Chiral 4-state clock chain, with J₁, J₂, J₃ and D₁

An infinite chain has angles φ that are multiples of 90°. The energy is the sum over i of w = J₁·cos(φᵢ − φᵢ₋₁) + J₂·cos(φᵢ − φᵢ₋₂) + J₃·cos(φᵢ − φᵢ₋₃) + D₁·cos(φᵢ − φᵢ₋₁ − 90°). Bound the least energy per site, E₀, over all sequences, for (J₁, J₂, J₃, D₁) = (1, 1, −1, 1), (7, 2, 5, 8) and (3, −2, −2, −2).

Only the turns φᵢ − φᵢ₋₁ matter. Write each as a digit, in units of 90°. A sequence is a walk v → v′ on 16 states, the last two symbols, and w(x) is the cost of appending x. For any function u, u(v′) − u(v) telescopes, so E₀ ≥ min [w + u(v′) − u(v)] over all steps. Any cycle's mean cost is an upper bound, and the best u reaches the minimum mean cycle.

For (1, 1, −1, 1), no step is cheaper than appending 2 to 20, so E₀ ≥ −1 − 1 − 1 = −3. Howard's policy iteration chooses one step p from each state, at first the cheapest. It keeps the best cycle, reroutes the states that miss it, and solves u(v) = w − (cycle mean) + u(v′) along p. The next round takes the steps of least w + u(v′). The table gives each round's p, after rerouting, and its u.

v | w(0) | w(1) | w(2) | w(3) | p₁ | u₁ | p₂ | u₂
00 | 1 | 1 | −1 | −1 | 2 | 8/3 | 2 | 8/3
01 | 1 | 1 | −1 | −1 | 2 | 13/3 | 3 | 7/3
02 | 1 | 1 | −1 | −1 | 3 | 4/3 | 3 | 4/3
03 | 1 | 1 | −1 | −1 | 2 | 5/3 | 2 | 5/3
10 | 2 | 2 | −2 | −2 | 2 | 5/3 | 2 | 5/3
11 | 2 | 0 | −2 | 0 | 2 | 10/3 | 2 | 8/3
12 | 0 | 0 | 0 | 0 | 0 | 3 | 3 | 7/3
13 | 0 | 2 | 0 | −2 | 3 | 1 | 3 | 1
20 | 3 | 1 | −3 | −1 | 2 | 2/3 | 2 | 2/3
21 | 1 | −1 | −1 | 1 | 1 | 14/3 | 2 | 11/3
22 | −1 | 1 | 1 | −1 | 0 | 2 | 3 | 4/3
23 | 1 | 3 | −1 | −3 | 3 | 0 | 3 | 0
30 | 2 | 0 | −2 | 0 | 2 | 5/3 | 2 | 5/3
31 | 0 | 0 | 0 | 0 | 0 | 4 | 3 | 10/3
32 | 0 | 2 | 0 | −2 | 3 | 1/3 | 3 | 1/3
33 | 2 | 2 | −2 | −2 | 2 | 2/3 | 2 | 2/3

Gaps are relative to the full range of the energy per site, from the minimum to the maximum mean cycle, 4.
Round 1: repeating (323) gives E₀ ≤ −7/3. The worst step, 01 → 13, gives E₀ ≥ −1 + 1 − 13/3 = −13/3, a gap of 50%.
Round 2: repeating (323) gives E₀ ≤ −7/3. Take u = u₂. Then no excess Δ = w + u(v′) − u(v) + 7/3 is negative:

v | u | Δ(0) | Δ(1) | Δ(2) | Δ(3)
00 | 8/3 | 10/3 | 3 | 0 | 1/3
01 | 7/3 | 8/3 | 11/3 | 4/3 | 0
02 | 4/3 | 8/3 | 17/3 | 4/3 | 0
03 | 5/3 | 10/3 | 5 | 0 | 1/3
10 | 5/3 | 16/3 | 5 | 0 | 1/3
11 | 8/3 | 10/3 | 7/3 | 0 | 2/3
12 | 7/3 | 2/3 | 11/3 | 4/3 | 0
13 | 1 | 3 | 20/3 | 5/3 | 0
20 | 2/3 | 22/3 | 5 | 0 | 7/3
21 | 11/3 | 4/3 | 1/3 | 0 | 2/3
22 | 4/3 | 2/3 | 17/3 | 10/3 | 0
23 | 0 | 5 | 26/3 | 5/3 | 0
30 | 5/3 | 16/3 | 3 | 0 | 7/3
31 | 10/3 | 2/3 | 5/3 | 4/3 | 0
32 | 1/3 | 8/3 | 23/3 | 10/3 | 0
33 | 2/3 | 16/3 | 7 | 0 | 1/3

Δ vanishes along 33 → 32 → 23 → 33, which repeats (233), so E₀ = (3J₃ − J₁ − J₂ − 2D₁)/3 = −7/3. No other cycle ties. A cheapest fault, …(233) 3 (233)…, pays 1/3 on 33 → 33. Now vary D₁ alone. As E₀ is concave, certificates at the crossings and limits (not shown) prove the whole table.

a ground state | E₀ | range
(1) | D₁ − 1 | D₁ ≤ −2
(112) | (2D₁ − 5)/3 | −2 ≤ D₁ ≤ 0
(233) | (−5 − 2D₁)/3 | 0 ≤ D₁ ≤ 2
(3) | −1 − D₁ | D₁ ≥ 2

For (7, 2, 5, 8), no step is cheaper than appending 3 to 03, so E₀ ≥ −2 − 5 − 8 = −15.

v | w(0) | w(1) | w(2) | w(3) | p₁ | u₁
00 | 14 | 8 | −14 | −8 | 2 | 6
01 | 7 | 1 | −7 | −1 | 2 | 8
02 | 0 | 8 | 0 | −8 | 3 | 10
03 | 7 | 15 | −7 | −15 | 2 | 8
10 | 9 | 3 | −9 | −3 | 2 | 11
11 | 2 | 6 | −2 | −6 | 3 | 7
12 | 5 | 13 | −5 | −13 | 3 | 5
13 | 12 | 10 | −12 | −10 | 2 | 3
20 | 4 | 8 | −4 | −8 | 3 | 10
21 | 7 | 11 | −7 | −11 | 3 | 2
22 | 10 | 8 | −10 | −8 | 2 | 0
23 | 7 | 5 | −7 | −5 | 2 | 8
30 | 9 | 13 | −9 | −13 | 3 | 5
31 | 12 | 6 | −12 | −6 | 2 | 3
32 | 5 | 3 | −5 | −3 | 2 | 5
33 | 2 | 10 | −2 | −10 | 2 | 13

Round 1: repeating (2) gives E₀ ≤ −10. Take u = u₁. Then no excess Δ = w + u(v′) − u(v) + 10 is negative:

v | u | Δ(0) | Δ(1) | Δ(2) | Δ(3)
00 | 6 | 24 | 20 | 0 | 4
01 | 8 | 20 | 10 | 0 | 4
02 | 10 | 10 | 10 | 0 | 0
03 | 8 | 14 | 20 | 0 | 0
10 | 11 | 14 | 10 | 0 | 4
11 | 7 | 16 | 16 | 6 | 0
12 | 5 | 20 | 20 | 0 | 0
13 | 3 | 24 | 20 | 0 | 10
20 | 10 | 10 | 16 | 6 | 0
21 | 2 | 26 | 26 | 6 | 0
22 | 0 | 30 | 20 | 0 | 10
23 | 8 | 14 | 10 | 0 | 10
30 | 5 | 20 | 26 | 6 | 0
31 | 3 | 30 | 20 | 0 | 4
32 | 5 | 20 | 10 | 0 | 10
33 | 13 | 4 | 10 | 0 | 0

Δ vanishes along 22 → 22, which repeats (2), so E₀ = J₂ − J₁ − J₃ = −10. The only other such cycle, (3), shares no state with it, so there is no residual entropy. Now vary D₁ alone.

a ground state | E₀ | range
(1) | D₁ − 2 | D₁ ≤ −8
(2) | −10 | −8 ≤ D₁ ≤ 8
(3) | −2 − D₁ | D₁ ≥ 8

For (3, −2, −2, −2), no step is cheaper than appending 2 to 02, so E₀ ≥ −3 − 2 − 2 = −7.

v | w(0) | w(1) | w(2) | w(3) | p₁ | u₁ | p₂ | u₂
00 | −1 | −2 | 1 | 2 | 1 | −1 | 1 | 11/3
01 | 3 | 2 | −3 | −2 | 2 | −2 | 2 | 2
02 | 7 | −2 | −7 | 2 | 2 | −4 | 2 | 0
03 | 3 | −6 | −3 | 6 | 1 | −3 | 1 | 4/3
10 | 1 | 0 | −1 | 0 | 2 | −2 | 2 | 8/3
11 | 5 | 0 | −5 | 0 | 2 | −4 | 2 | 0
12 | 5 | −4 | −5 | 4 | 2 | −2 | 1 | 4/3
13 | 1 | −4 | −1 | 4 | 1 | −1 | 1 | 10/3
20 | 3 | −2 | −3 | 2 | 2 | −4 | 2 | 2/3
21 | 3 | −2 | −3 | 2 | 2 | −2 | 1 | 5/3
22 | 3 | −2 | −3 | 2 | 2 | 0 | 1 | 10/3
23 | 3 | −2 | −3 | 2 | 2 | −2 | 2 | 8/3
30 | 1 | −4 | −1 | 4 | 1 | −3 | 1 | 5/3
31 | 1 | 0 | −1 | 0 | 2 | 0 | 1 | 11/3
32 | 5 | 0 | −5 | 0 | 2 | −2 | 2 | 2
33 | 5 | −4 | −5 | 4 | 2 | −4 | 2 | 2/3

Gaps are relative to the full range, 26/3.
Round 1: repeating (2) gives E₀ ≤ −3. A worst step, 12 → 21, gives E₀ ≥ −4 − 2 + 2 = −4, a gap of 12%.
Round 2: repeating (211) gives E₀ ≤ −11/3. Take u = u₂. Then no excess Δ = w + u(v′) − u(v) + 11/3 is negative:

v | u | Δ(0) | Δ(1) | Δ(2) | Δ(3)
00 | 11/3 | 8/3 | 0 | 1 | 10/3
01 | 2 | 22/3 | 11/3 | 0 | 3
02 | 0 | 34/3 | 10/3 | 0 | 25/3
03 | 4/3 | 7 | 0 | 4/3 | 9
10 | 8/3 | 17/3 | 3 | 0 | 7/3
11 | 0 | 34/3 | 11/3 | 0 | 7
12 | 4/3 | 8 | 0 | 2/3 | 9
13 | 10/3 | 3 | 0 | 4/3 | 5
20 | 2/3 | 29/3 | 3 | 0 | 19/3
21 | 5/3 | 23/3 | 0 | 1/3 | 22/3
22 | 10/3 | 4 | 0 | 2/3 | 5
23 | 8/3 | 17/3 | 8/3 | 0 | 11/3
30 | 5/3 | 20/3 | 0 | 1 | 22/3
31 | 11/3 | 11/3 | 0 | 1/3 | 10/3
32 | 2 | 22/3 | 10/3 | 0 | 13/3
33 | 2/3 | 29/3 | 8/3 | 0 | 23/3

Δ vanishes along 12 → 21 → 11 → 12, which repeats (112), so E₀ = (3J₃ + 2D₁ − J₁ − J₂)/3 = −11/3. No other cycle ties. A cheapest fault, …(112) 12 (112)…, pays 1/3 on 21 → 12. Now vary D₁ alone.

a ground state | E₀ | range
(1) | 2 + D₁ | D₁ ≤ −13
(112) | (2D₁ − 7)/3 | −13 ≤ D₁ ≤ −1
(2) | −3 | −1 ≤ D₁ ≤ 1
(233) | (−7 − 2D₁)/3 | 1 ≤ D₁ ≤ 13
(3) | 2 − D₁ | D₁ ≥ 13